Barta's bound for the Heisenberg model on a 9-site fragment of the honeycomb lattice

For 9 spins 1/2, H = Σ Sᵢ·Sⱼ over 9 bonds: 1–2, 2–3, 3–4, 3–6, 4–7, 5–6, 6–8, 7–9, 8–9. Bound the lowest energy E with total Sᶻ = 1/2, and the step from E to the lowest energy with Sᶻ = 3/2.

Bounds are rounded outwards (lower ones down, upper ones up) unless marked “about”. Errors and the step's range come from the printed bounds.

Rotating the sublattice {2,4,6,9} by π about z (Marshall) makes every exchange element −1/2, so E ≥ min Hψ/ψ for any ψ > 0 on the 126 configurations with 4 spins down. By Lieb–Mattis the ground state has spin (5 − 4)/2 = 1/2, so E is its energy. If a counts antiparallel bonds, ψ = 1 has Hψ/ψ = 2.25 − a. As a is at most 9 and averages 9×2×4×5/(9×8) = 5, −6.75 ≤ E ≤ −2.750.

Take ψ = tᵃ with t = 1.38. Exchanging an antiparallel bond's spins adds −½t^(the change in a) to the diagonal energy. The worst configuration at each a:
a | configurations | down spins of the worst | Hψ/ψ
9 | 1 | {2,4,6,9} | −2.25 − ½(t⁻¹ + 4t⁻² + 3t⁻³ + t⁻⁴) ≥ −4.372
8 | 3 | {1,4,6,9} | −1.75 − ½(t + t⁻¹ + 5t⁻² + t⁻³) ≥ −4.306
7 | 13 | {2,4,5,9} | −1.25 − ½(t² + 1 + 3t⁻¹ + 2t⁻²) ≥ −4.315
6 | 32 | {2,3,6,9} | −0.75 − ½(t³ + t + 2 + t⁻¹ + t⁻²) ≥ −4.379
5 | 29 | {2,5,7,9} | −0.25 − ½(3t² + t + t⁻¹) ≥ −4.159
4 | 28 | {3,4,6,8} | 0.25 − ½(t³ + 3t²) ≥ −3.921
3 | 17 | {3,4,5,6} | 0.75 − ½(2t³ + t²) ≥ −2.831
2 | 3 | {1,2,3,4} | 1.25 − ½(t⁴ + t²) ≥ −1.516
So E ≥ −4.379. Raising t worsens the row a = 6, and lowering it a = 9. Numerically, those values of a hold 24% and 22% of the true state's weight.

For comparison, H is the sum of the stars of 2 and 3 bonds around {2,4,6,9}, with the minima −(2 + 2)/4 and −(3 + 2)/4, so E ≥ −3×1 − 1.25 = −4.25.

The eigenvector certifies −3.92406 ≤ E ≤ −3.92405. Barta's and Rayleigh's bounds, each optimized, with parameters counted after symmetry and errors relative to that upper end:
  tᵃ (1 parameter): −4.376 (12%) and −3.735 (4.8%)
  a factor per bond and site (17 parameters): −4.102 (4.5%) and −3.871 (1.4%)
  + pairs at distance 2 (28 parameters): −4.036 (2.9%) and −3.909 (0.38%)
  + all pairs (35 parameters): −4.008 (2.1%) and −3.9146 (0.24%)
Rayleigh's best t is about 1.615, and at its unrounded value Barta's bound is about −5.8.

With 3 spins down, such functions give [−3.247, −3.1741]. So by them alone the step lies between −3.247 + 3.9146 = 0.6676 and −3.1741 + 4.008 = 0.8339. That sector's eigenvector certifies [−3.17947, −3.17946], and the two eigenvectors narrow the difference to [0.74458, 0.7446].